One electron on the bare nuclei of silane

The 5 nuclei of H₄Si are fixed by this idealized Z-matrix, in bohr and degrees:
Si1
H2 Si1 2.8
H3 Si1 2.8 H2 109
H4 Si1 2.8 H2 109 H3 −120
H5 Si1 2.8 H2 109 H3 120
One nonrelativistic electron in ℝ³ has H = −½Δ − Σ Zᵢ/rᵢ in atomic units. We enclose the deepest levels of this ion, H₄Si¹⁷⁺.

Bounds are rounded outwards (lower ones down, upper ones up). Percentages come from the printed numbers.

Near a nucleus Z, the other 4 attract by Φ + U₁ + U₂ + …, where the multipole Uₗ has the angular mean square (Mₗrˡ)²/(2l+1), so M₁ is the field. Its 1s level should be near e = −Z²/2 − Φ. Distances are shown rounded, but all sums use them unrounded.
Si1: Φ = 4×1/2.8 ≈ 1.429, so e ≈ −99.429. The fields, 0.13 from H2, 0.13 from H3, 0.13 from H4 and 0.13 from H5, combine to M₁ = 0.0030; M₂ = 0.0010 and M₃ = 0.048.

Cutting space into disjoint balls and their exterior, with Neumann conditions, lowers every level. For a nucleus alone in a ball of radius d, the slopes of hydrogen's regular s and p solutions at Zd give floors, in units of Z²: Si (d = 1.1) has its first two levels above −0.501×196 and −0.126×196; H (d = 0.7) has no level under −2.201. In Si1's ball the others attract by at most Σ Z/(distance − 1.1) ≈ 4×1/1.7, which rounds up to 2.4. The exterior's potential is harmonic, so it is lowest on some ball's surface. For each ball, here are that attraction, the floors under its first two levels, and the floor under the potential on its surface.
ball | others | first | second | surface
Si1 | 2.4 | −100.6 | −27.1 | −15.2
H2 (the worst H) | 7.5 | −9.8 | – | −9.0
So at most one level lies under ρ = −27.1, set by Si1's second level, and the ground energy is at least −100.6, against −162 for the united atom.

With that count, Temple's lower bound lies about σ²/(−27.1 − e) under the energy of a trial function with variance σ². A plain 1s has σ² ≈ M₁²/Z² + 9M₂²/2Z⁴ + 45M₃²/Z⁶. The factor 1 + Σ Uₗ(1/(lZ²) + r/((l+1)Z)), over l ≤ L, cancels those multipoles and gains about 9M₁²/4Z⁴ + 15M₂²/2Z⁶ + 525M₃²/8Z⁸.
Si1: σ² ≈ 0.0030²/196 + 0.0010²/8537 + 0.048²/167323 ≈ 6.0×10⁻⁸, and with every remainder bounded it is at most 6.0×10⁻⁸, costing 6.0×10⁻⁸/72.3 = 8.3×10⁻¹⁰. Polarizing gains 5.3×10⁻¹⁰ + 1.0×10⁻¹² + 1.0×10⁻¹⁰, and leaves σ² ≤ 1.5×10⁻⁸, 1.5×10⁻⁸, 7.9×10⁻¹¹ for L = 1, 2, 3.

Temple's and Ritz's bounds take 70 ms of interval arithmetic. The table has the level's enclosure without polarization, its widths before rounding as L grows, and the best enclosure.
level | near | L=0 | widths at L=1, 2, 3 | best | width/Φ
1 | Si1 | [−99.42857142940, −99.42857142856] | 2×10⁻¹⁰, 2×10⁻¹⁰, 2×10⁻¹¹ | [−99.428571430, −99.428571429] | 7×10⁻⁸%

The balls' −100.6 was 1.2% too low.